Seven particles with a nuclear force without exchange: the lowest level of each permutation symmetry

Seven particles of equal mass move in the three-dimensional continuum at zero total momentum, with H = Σpᵢ²/2m + Σv(rᵢⱼ) over 21 pairs and v(r) = −140 exp(−1.45r). Units are MeV and fm, with ħ²/m = 41.47. Functions of their positions are sorted by Young diagrams, from the symmetric [7] to the antisymmetric [1,1,1,1,1,1,1]. Bound the bottom E of the spectrum for each diagram with at most four columns (as spin and isospin require of nucleons). Which orderings follow?

Bounds are rounded outwards (lower ones down, upper ones up). Gaps come from the printed numbers.

Pairs. At zero total momentum H is the sum over pairs of ap² + v with a = 82.94/7 (Hall–Post), so an even pair is above that operator's lowest even level, and an odd pair above its lowest odd one (0 if there is none). These are at least −17.82 and 0. On average, even pairs outnumber odd ones by the diagram's content, Σ(column − row).
Stars. H is also half the sum, over each choice of a central particle, of the others moving independently around it in ap² + v with a = 41.47/6 (Lévy-Leblond). They must fill its levels as if each column of the diagram were one kind of fermion. Let Fₙ be the sum of the lowest n states; labels such as 1p count the levels within a partial wave. A column of length n then contributes [(7 − n)Fₙ + nFₙ₋₁]/2. The lowest states are at or above −29.71 (1s), −4.06 (1p ×3), −0.74 (2s) and 0 (the continuum).
diagram | content | even, odd pairs | pairs: E ≥
[4,3] | 6 | 13.5, 7.5 | −240.6
[4,2,1] | 3 | 12, 9 | −213.9
[4,1,1,1] | 0 | 10.5, 10.5 | −187.2
[3,3,1] | 1 | 11, 10 | −196.1
[3,2,2] | −1 | 10, 11 | −178.2
[3,2,1,1] | −3 | 9, 12 | −160.4
[3,1,1,1,1] | −7 | 7, 14 | −124.8
[2,2,2,1] | −6 | 7.5, 13.5 | −133.7
[2,2,1,1,1] | −9 | 6, 15 | −107.0
[2,1,1,1,1,1] | −14 | 3.5, 17.5 | −62.4
[1,1,1,1,1,1,1] | −21 | 0, 21 | 0
Stars beat pairs for none of these; for [1,1,1,1,1,1,1] they give 3.5 F₆ ≥ −149.3.

Upper bounds come from one determinant for each column, a product that has exactly that symmetry because the columns fill nested sets of oscillator orbitals, the lowest being exp(−r²/2s), filled in the order x, y, z, xx, xy, xz, yy, …. With Q quanta, their internal kinetic energy is 41.47(Q + 9)/2s, and their potential energy is a sum of Talmi integrals Iₖ, the means of v in the densities r²ᵏ exp(−r²/2s). The gap to the best lower bound is relative to the size of the lower bound. Where no s binds, separated particles give 0.
diagram | Q | ⟨V⟩ | s | E ≤ | gap
[4,3] | 3 | (51/4)I₀ + 6I₁ + (9/4)I₂ | 0.718 | −96.3 | 60%
[4,2,1] | 3 | (23/2)I₀ + (17/2)I₁ + I₂ | 0.723 | −87.8 | 59%
[4,1,1,1] | 3 | (21/2)I₀ + (21/2)I₁ | 0.726 | −81.1 | 57%
[3,3,1] | 4 | (39/4)I₀ + (17/2)I₁ + (11/4)I₂ | 0.948 | −32.8 | 83%
[3,2,2] | 4 | 9I₀ + 10I₁ + 2I₂ | 0.957 | −28.0 | 84%
[3,2,1,1] | 4 | (33/4)I₀ + (23/2)I₁ + (5/4)I₂ | 0.967 | −23.2 | 86%
[3,1,1,1,1] | 5 | (27/4)I₀ + (109/8)I₁ − 2I₂ + (21/8)I₃ | – | 0 | –
[2,2,2,1] | 5 | 6I₀ + (25/2)I₁ + (5/2)I₂ | – | 0 | –
[2,2,1,1,1] | 6 | (81/16)I₀ + (231/16)I₁ − (33/16)I₂ + (57/16)I₃ | – | 0 | –
[2,1,1,1,1,1] | 7 | (25/8)I₀ + (67/4)I₁ − (35/8)I₂ + (11/2)I₃ | – | 0 | –
[1,1,1,1,1,1,1] | 9 | (157/8)I₁ − (31/4)I₂ + (73/8)I₃ | – | 0 | –

What follows. The bounds order 9 of the 55 pairs of diagrams: [4,3], [4,2,1] and [4,1,1,1] are below [2,1,1,1,1,1] and [1,1,1,1,1,1,1]; [3,3,1], [3,2,2] and [3,2,1,1] are below [1,1,1,1,1,1,1].